Masses 1, 5 and 10 with charges 1, 2 and 1 in a 3D trap, at coupling 0.2

In the 3D continuum (ħ = 1), with no exchange symmetry imposed,
H = p₁²/2 + p₂²/10 + p₃²/20 + r₁²/2 + r₂² + r₃²/2 + 0.4/r₁₂ + 0.2/r₁₃ + 0.4/r₂₃.
Bound the lowest energy E.

Final and intermediate bounds are rounded outwards (lower ones down, upper ones up), with their coefficients rounded in the safe direction. Gaps come from the printed bounds.

1. No repulsion. Dropping the positive repulsion leaves independent oscillators, so E ≥ (3/2)(1 + √10/5 + √10/10) ≥ 2.923.

2. Tangents. By convexity in r², g/r ≥ 3g/(2d) − gr²/(2d³):
d = 1.5: 0.4/r₁₂ ≥ 0.4 − 0.119r₁₂²/2
d = 1.5: 0.2/r₁₃ ≥ 0.2 − 0.060r₁₃²/2
d = 1.1: 0.4/r₂₃ ≥ 0.5454 − 0.301r₂₃²/2
The potential is then at least 1.1454 + Σ Kᵢⱼrᵢ·rⱼ/2, with K = [0.821, 0.119, 0.06; 0.119, 1.58, 0.301; 0.06, 0.301, 0.639].

3. A sum of squares. For symmetric B and the mass matrix M, Σ ‖(∇ⱼ + (Br)ⱼ)ψ‖²/(2mⱼ) ≥ 0 says that the kinetic energy plus r·BM⁻¹Br/2 is at least (3/2)Σ Bᵢᵢ/mᵢ. B = [0.9, 0.08, 0.05; 0.08, 2.79, 0.37; 0.05, 0.37, 2.46] leaves
K − BM⁻¹B = [0.00947, 0.00051, −0.00322; 0.00051, 0.00309, −0.00048; −0.00322, −0.00048, 0.00396],
which is diagonally dominant, hence nonnegative. Dropping it, E ≥ 1.1454 + (3/2)(0.9 + 2.79/5 + 2.46/10) ≥ 3.701.

4. A Gaussian trial state. In exp(−r·Cr/20), ⟨pᵢ²⟩ = 0.15Cᵢᵢ, and each Cartesian component has the covariance 5C⁻¹. A component of rᵢⱼ has the variance σ² = 5(C⁻¹ᵢᵢ + C⁻¹ⱼⱼ − 2C⁻¹ᵢⱼ), and ⟨1/rᵢⱼ⟩ = √(2/π)/σ. Take C = [9, 1, 1; 1, 27, 4; 1, 4, 24], whose leading minors are 9, 242, 5645, with C⁻¹ = [632, −20, −23; −20, 215, −35; −23, −35, 242]/5645.
Kinetic energy: 0.075(9 + 27/5 + 24/10) = 1.26
Trap: (15/2)(632 + 2·215 + 242)/5645 ≤ 1.7326
Repulsion: √(2258/π)·(0.4/√887 + 0.2/√920 + 0.4/√527) ≤ 1.0040
So E ≤ 1.26 + 1.7326 + 1.0040 ≤ 3.997.

Result: 3.701 ≤ E ≤ 3.997. The gap is 27.6% of the trial energy's rise above step 1, 1.074.

Second case. With no exchange symmetry imposed,
H = p₁²/2 + p₂²/10 + p₃²/20 + r₁²/2 + r₂² + r₃²/2 + 1/r₁₂ + 0.5/r₁₃ + 1/r₂₃.

1. No repulsion. As in the last case.

2. Tangents. By convexity in r², g/r ≥ 3g/(2d) − gr²/(2d³):
d = 1.7: 1/r₁₂ ≥ 0.8823 − 0.204r₁₂²/2
d = 1.7: 0.5/r₁₃ ≥ 0.4411 − 0.102r₁₃²/2
d = 1.3: 1/r₂₃ ≥ 1.1538 − 0.456r₂₃²/2
The potential is then at least 2.4772 + Σ Kᵢⱼrᵢ·rⱼ/2, with K = [0.694, 0.204, 0.102; 0.204, 1.34, 0.456; 0.102, 0.456, 0.442].

3. A sum of squares. B = [0.82, 0.15, 0.08; 0.15, 2.52, 0.64; 0.08, 0.64, 1.85] leaves
K − BM⁻¹B = [0.01646, 0.00028, 0.0024; 0.00028, 0.00646, 0.00304; 0.0024, 0.00304, 0.01143],
which is diagonally dominant, hence nonnegative. Dropping it, E ≥ 2.4772 + (3/2)(0.82 + 2.52/5 + 1.85/10) ≥ 4.740.

4. A Gaussian trial state. Take C = [8, 2, 1; 2, 24, 6; 1, 6, 18], whose leading minors are 8, 188, 3096, with C⁻¹ = [396, −30, −12; −30, 143, −46; −12, −46, 188]/3096.
Kinetic energy: 0.075(8 + 24/5 + 18/10) = 1.095
Trap: (15/2)(396 + 2·143 + 188)/3096 ≤ 2.1076
Repulsion: √(1238.4/π)·(1/√599 + 0.5/√608 + 1/√423) ≤ 2.1792
So E ≤ 1.095 + 2.1076 + 2.1792 ≤ 5.382.

Result: 4.740 ≤ E ≤ 5.382. The gap is 26.1% of the trial energy's rise above step 1, 2.459.

Third case. With no exchange symmetry imposed,
H = p₁²/2 + p₂²/10 + p₃²/20 + r₁²/2 + r₂² + r₃²/2 + 2/r₁₂ + 1/r₁₃ + 2/r₂₃.

1. No repulsion. As in the last case.

2. Tangents. By convexity in r², g/r ≥ 3g/(2d) − gr²/(2d³):
d = 1.8: 2/r₁₂ ≥ 1.6666 − 0.343r₁₂²/2
d = 2: 1/r₁₃ ≥ 0.75 − 0.125r₁₃²/2
d = 1.6: 2/r₂₃ ≥ 1.875 − 0.489r₂₃²/2
The potential is then at least 4.2916 + Σ Kᵢⱼrᵢ·rⱼ/2, with K = [0.532, 0.343, 0.125; 0.343, 1.168, 0.489; 0.125, 0.489, 0.386].

3. A sum of squares. B = [0.71, 0.29, 0.09; 0.29, 2.26, 0.75; 0.09, 0.75, 1.6] leaves
K − BM⁻¹B = [0.01027, −0.00073, 0.0032; −0.00073, 0.00613, 0.0039; 0.0032, 0.0039, 0.0094],
which is diagonally dominant, hence nonnegative. Dropping it, E ≥ 4.2916 + (3/2)(0.71 + 2.26/5 + 1.6/10) ≥ 6.274.

4. A Gaussian trial state. Take C = [7, 3, 2; 3, 22, 8; 2, 8, 14], whose leading minors are 7, 145, 1590, with C⁻¹ = [244, −26, −20; −26, 94, −50; −20, −50, 145]/1590.
Kinetic energy: 0.075(7 + 22/5 + 14/10) = 0.96
Trap: (15/2)(244 + 2·94 + 145)/1590 ≤ 2.7217
Repulsion: √(636/π)·(2/√390 + 1/√429 + 2/√339) ≤ 3.6735
So E ≤ 0.96 + 2.7217 + 3.6735 ≤ 7.356.

Result: 6.274 ≤ E ≤ 7.356. The gap is 24.4% of the trial energy's rise above step 1, 4.433.